Bottom of the lowest band, from local energies, in a body-centred tetragonal lattice with space group I4₁/amd

A particle in the infinite continuum has H = −∇² + V, where

V = 0.8 C₁
C₁ = cos x cos z − sin y sin z

The coordinates are the phases bᵢ·r of the conventional cell's reciprocal basis, so ∇² = ∂x² + ∂y² + 0.25∂z², with energies in units of ħ²b₁²/2m. Reciprocal vectors G = (h, j, l) have integer entries with h + j + l even, and |G|² = h² + j² + 0.25l². Bound the least energy E₀, which is measured from V's mean.

Bounds are rounded outwards (lower ones down, upper ones up). Percentages come from the printed numbers.

Term by term V ≥ −(0.8×2) = −1.6, and subdividing the cell proves V ≥ v = −1.14. To improve on E₀ ≥ −1.14, write H = (∇ + ∇S)†·(∇ + ∇S) + ε, with S real and periodic. Here ε = V + ∇²S − |∇S|² is the local energy of exp(−S). The first term is nonnegative and annihilates exp(−S), so min ε ≤ E₀ ≤ max ε (Barta).

Build S from C₁. Each symmetrized wave C below has −∇²C = tC, so its coefficient in ∇Cᵢ·∇Cⱼ is that in CᵢCⱼ times (tᵢ + tⱼ − t)/2.

wave | t | size at most
C₁ | 1.25 | 2
C₂ = cos x sin y sin 2z | 3 | 1
C₃ = cos 2x − cos 2y | 4 | 2
C₄ = cos 2x cos 2z + cos 2y cos 2z | 5 | 2

C₁² = 1/2 − C₂ + (1/4) C₃ + (1/4) C₄, so |∇C₁|² = 5/8 + (1/4) C₂ − (3/16) C₃ − (5/16) C₄

For S = s₁C₁, ε has mean −0.625 s₁², and its terms include C₁ times 0.8 − 1.25 s₁.

The coefficient 0.64 would make ∇²S cancel V. Taking just that, S = 0.64 C₁ gives
ε = −0.256 − 0.1024 C₂ + 0.0768 C₃ + 0.128 C₄.
The waves add up to at most 0.5120 in size, so E₀ ≥ −0.768.

Tuned for the true minimum, S = 0.47 C₁ gives
ε = −0.1380625 + 0.2125 C₁ − 0.055225 C₂ + 0.04141875 C₃ + 0.06903125 C₄.
Subdivision proves −0.353 ≤ ε ≤ 0.31 everywhere.

Since min ε is concave in S, it can be maximized numerically, and then proved by subdivision. The listed waves join S in order of their terms' sizes in the last ε above. The shortfall is measured from the upper end of −0.228424 ≤ E₀ ≤ −0.228423, which Ritz's method and a Schur complement give in 798 fully symmetric functions (the ground state is positive, so it has that symmetry).

waves in S | rounded coefficient of C₁ | E₀ ≥ | relative shortfall | time
C₁ | 0.47 | −0.353 | 55% | 43 ms
+ C₃, C₄ | 0.55 | −0.260 | 14% | 1.0 s
+ C₂ | 0.56 | −0.254 | 11% | 0.7 s
+ 4 more from the previous row's ε | 0.59 | −0.2353 | 3.0% | 0.6 s
+ 8 more from the previous row's ε | 0.60 | −0.2300 | 0.69% | 0.9 s
+ 16 more from the previous row's ε | 0.60 | −0.22866 | 0.10% | 1.8 s

Second-order perturbation theory gives −0.8²×(1/2)/1.25 ≈ −0.2560, which is provably too low, by about 12% of |E₀|.

Scale V by λ, and compare the first row's bound and relative shortfall with those of the Schur complement on the 2 functions of least t, which lowers λV among the rest to a floor proved afresh for each λ. Barta's bounds use the unrounded coefficients.

λ | E₀ at most | floor of λV | rounded coefficient in S | Barta | Schur
0.25 | −0.0158629 | −0.283 | 0.15 | −0.0305 (92%) | −0.0158688 (0.037%)
1 | −0.228423 | −1.14 | 0.47 | −0.353 (55%) | −0.2334 (2.2%)
4 | −2.11 | −4.53 | 1.2 | −2.55 (21%) | −2.97 (41%)
16 | −12.64 | −18.2 | 2.6 | −13.60 (7.6%) | −19.2 (52%)

Barta's bound is the higher only at λ = 4 and 16.